Bounds from closed walks for the mass-imbalanced Hubbard model on the body-centred cubic lattice at n = 1

Spin-½ electrons move on an infinite three-dimensional lattice. The bond vectors, in the lattice basis, are (1,0,0), (0,1,0), (0,0,1), (1,1,1). Each site has eight bonds.

  H = Σ_bonds [−t↑ T↑_ij − t↓ T↓_ij] + Σ_sites U d_i,

with T↑_ij = c†_i↑ c_j↑ + h.c., T↓_ij = c†_i↓ c_j↓ + h.c., n_i = n_i↑ + n_i↓ and d_i = n_i↑ n_i↓. Here t↑ = 1, t↓ = 0.2 and U = 10. There is n = 1 electron per site, with any magnetization, and e is the ground-state energy per site. What do closed walks prove about e and ⟨d⟩?

Bounds are rounded outwards (lower ones down, upper ones up). Gaps come from the printed bounds, as does the percentage after “at least”, which is rounded down.

The Langer–Mattis bound. The lattice is bipartite, so averaging over particle–hole conjugation makes every ⟨n_iσ⟩ = ½. Then b_iσ = (2n_i,−σ − 1)c_iσ has {b, b†} = 1 and ⟨{c, b†}⟩ = 0, so c and b obey Pauli's principle as two orbitals would. Since d = (c†b + b†c)/4 + n_σ/2, H is quadratic in them apart from U/4 per site, and a level ε of the spin-up hopping matrix gives the block [[ε, 25/12], [25/12, 0]] for spin up and 0.2 times that for spin down, with U shared in the ratio of the hoppings. Filling the negative levels gives
  e ≥ 2.5 − avg √(0.36ε² + 6.25),
where avg is the mean over that matrix's spectrum. Freezing the down spins on either sublattice, with equal probability, puts the up spins in a staggered potential ±5, so
  e ≤ 2.5 − avg √(0.25ε² + 6.25).

The band is ε = −2 cos k₁ − 2 cos k₂ − 2 cos k₃ − 2 cos(k₁ + k₂ + k₃). Let w count the walks of j steps to each site. Then Σw², averaged over the start, is M_2j = avg ε^2j.
  From the origin, by j:
    1: 1 on (−1,−1,−1), (−1,0,0), (0,−1,0), (0,0,−1), (0,0,1), (0,1,0), (1,0,0), (1,1,1). Σw² = 8.
    2: 8 on (0,0,0); 4 on 6 sites; 2 on 12 sites; 1 on 8 sites. Σw² = 216.
    3: 27 on 8 sites; 9 on 24 sites; 3 on 24 sites; 1 on 8 sites. Σw² = 8000.
    4: 216 on (0,0,0); 144 on 6 sites; 96 on 12 sites; 64 on 8 sites; 36 on 6 sites; 24 on 24 sites; 16 on 24 sites; 6 on 12 sites; 4 on 24 sites; 1 on 8 sites. Σw² = 343000.
    5: 1000 on 8 sites; 500 on 24 sites; 250 on 24 sites; 125 on 8 sites; 100 on 24 sites; 50 on 48 sites; 25 on 24 sites; 10 on 24 sites; 5 on 24 sites; 1 on 8 sites. Σw² = 16003008.
    6: 8000 on (0,0,0); 6000 on 6 sites; 4500 on 12 sites; 3375 on 8 sites; 2400 on 6 sites; 1800 on 24 sites; 1350 on 24 sites; 720 on 12 sites; 540 on 24 sites; 400 on 6 sites; 300 on 24 sites; 225 on 24 sites; 216 on 8 sites; 120 on 24 sites; 90 on 48 sites; 36 on 24 sites; 20 on 12 sites; 15 on 24 sites; 6 on 24 sites; 1 on 8 sites. Σw² = 788889024.
So M_2 = 8, M_4 = 216, M_6 = 8000, M_8 = 343000, M_10 = 16003008 and M_12 = 788889024.

In x = ε², the square root has negative even derivatives and positive odd ones. So Gauss's quadrature overestimates its mean, and Radau's, with an extra node at x = 0, underestimates it.
  One Gauss node, at M_2: e ≥ 2.5 − √(0.36 × 8 + 6.25) ≥ −0.5216.
  One Radau node, at M_4/M_2 = 27 with weight M_2²/M_4 = 8/27: 2.5 − (19/27) × 2.5 − (8/27)√(0.25 × 27 + 6.25) gives e ≤ −0.3275.
More nodes are zeros of the orthogonal polynomials P_(j+1) = εP_j − a_j P_(j−1), with a_j = 8, 19, 271/19, 89161/5149, ≈15.008, ≈16.834. Numbers marked ≈ are rounded from exact fractions, which the later steps use. An equation with ≈ has rounded coefficients, and the nodes solve the exact one. Each sum is of weight × square root, and its bound is certified from unrounded values.
  Gauss, to M_6: 19x² − 784x + 2168 = 0 at 2.98061 and 38.28255; 0.85782 × 2.70611 + 0.14218 × 4.47568 ≈ 2.95771, so e ≥ −0.4578.
  Radau, to M_8: 271x² − 15875x + 157625 = 0 at 12.66912 and 45.91021; 0.56565 × 2.50000 + 0.35922 × 3.06876 + 0.07513 × 4.21041 ≈ 2.83281, so e ≤ −0.3328.
  Gauss, to M_10: x³ − 73.588x² + 1200.9x − 1712.5 ≈ 0 at 1.57469, 21.55197 and 50.46094; 0.74485 × 2.61092 + 0.20921 × 3.74282 + 0.04594 × 4.94125 ≈ 2.95478, so e ≥ −0.4548.
  Radau, to M_12: x³ − 90.422x² + 2187.1x − 11504 ≈ 0 at 7.26891, 29.49501 and 53.65806; 0.48145 × 2.50000 + 0.36027 × 2.84029 + 0.12878 × 3.69104 + 0.02950 × 4.43447 ≈ 2.83305, so e ≤ −0.3330.
Walks of 16, 24 or 32 steps give −0.4546 ≤ e ≤ −0.3330, in <0.1 s. By Radau's rule the lower formula is at most −0.4545.

Anderson's bound instead spreads one cell of H − μN over equivalent terms of an operator h on the sites 000 001 011 101 111 112, numbered from 1, and takes its lowest level over all particle numbers. Sites are named by position, so 100 is the site at (1,0,0). The best weights, at μ = 5, round to
  h = −0.8(T↓_12 + T↓_15 + T↓_23 + T↓_24 + T↓_26 + T↓_35 + T↓_45 + T↓_56)/8 − 4(T↑_12 + T↑_15 + T↑_23 + T↑_24 + T↑_26 + T↑_35 + T↑_45 + T↑_56)/8 + 10(d_2 + d_5)/2 − 5(n_2 + n_5)/2.
With 0, 1, 2, … electrons the lowest levels are about 0.00, −3.14, −5.64, −5.735, −5.735, −5.735, −5.735, −5.735, −5.735, −5.735, −5.64, −3.14, 0.00. The proved minimum gives e ≥ −5.7355 + 5 = −0.7355.
Below, U varies, and the best bounds' gap is relative to |upper bound|. The upper bound is the better of the frozen state and a staggered Fermi sea.
U | Langer–Mattis | cluster | upper bound | gap
2.5 | −0.8733 | −1.3201 | −0.7263 | 20%
5 | −0.6747 | −1.0622 | −0.5141 | 31%
10 | −0.4546 | −0.7355 | −0.3330 | 37%
20 | −0.2655 | −0.4267 | −0.1884 | 41%
40 | −0.1408 | −0.2202 | −0.0983 | 43%
The cluster is better in no row. At large U the two formulas tend to −5.76/|U| and −4/|U|.

At U = 10, a Hartree–Fock state in a doubled cell (local spins up to 0.47, hardly any net spin, densities that differ by up to 0.09 on equivalent sites) improves the upper bound to −0.3496, so at least 13% of the gap between the two 32-step bounds lies on the upper side. Thus −0.4546 ≤ e ≤ −0.3496. The lower bound comes from walks of 32 steps, by a separate certificate that is not shown. Since e is concave in U with slope ⟨d⟩, the chord to U = 20 gives ⟨d⟩ ≥ (−0.2655 + 0.3496)/10 ≥ 0.008, and that to U = 5 gives ⟨d⟩ ≤ (−0.3496 + 0.6747)/5 ≤ 0.066. Uncertified, the lower formula's slope is 0.031, and the best trial state has 0.026.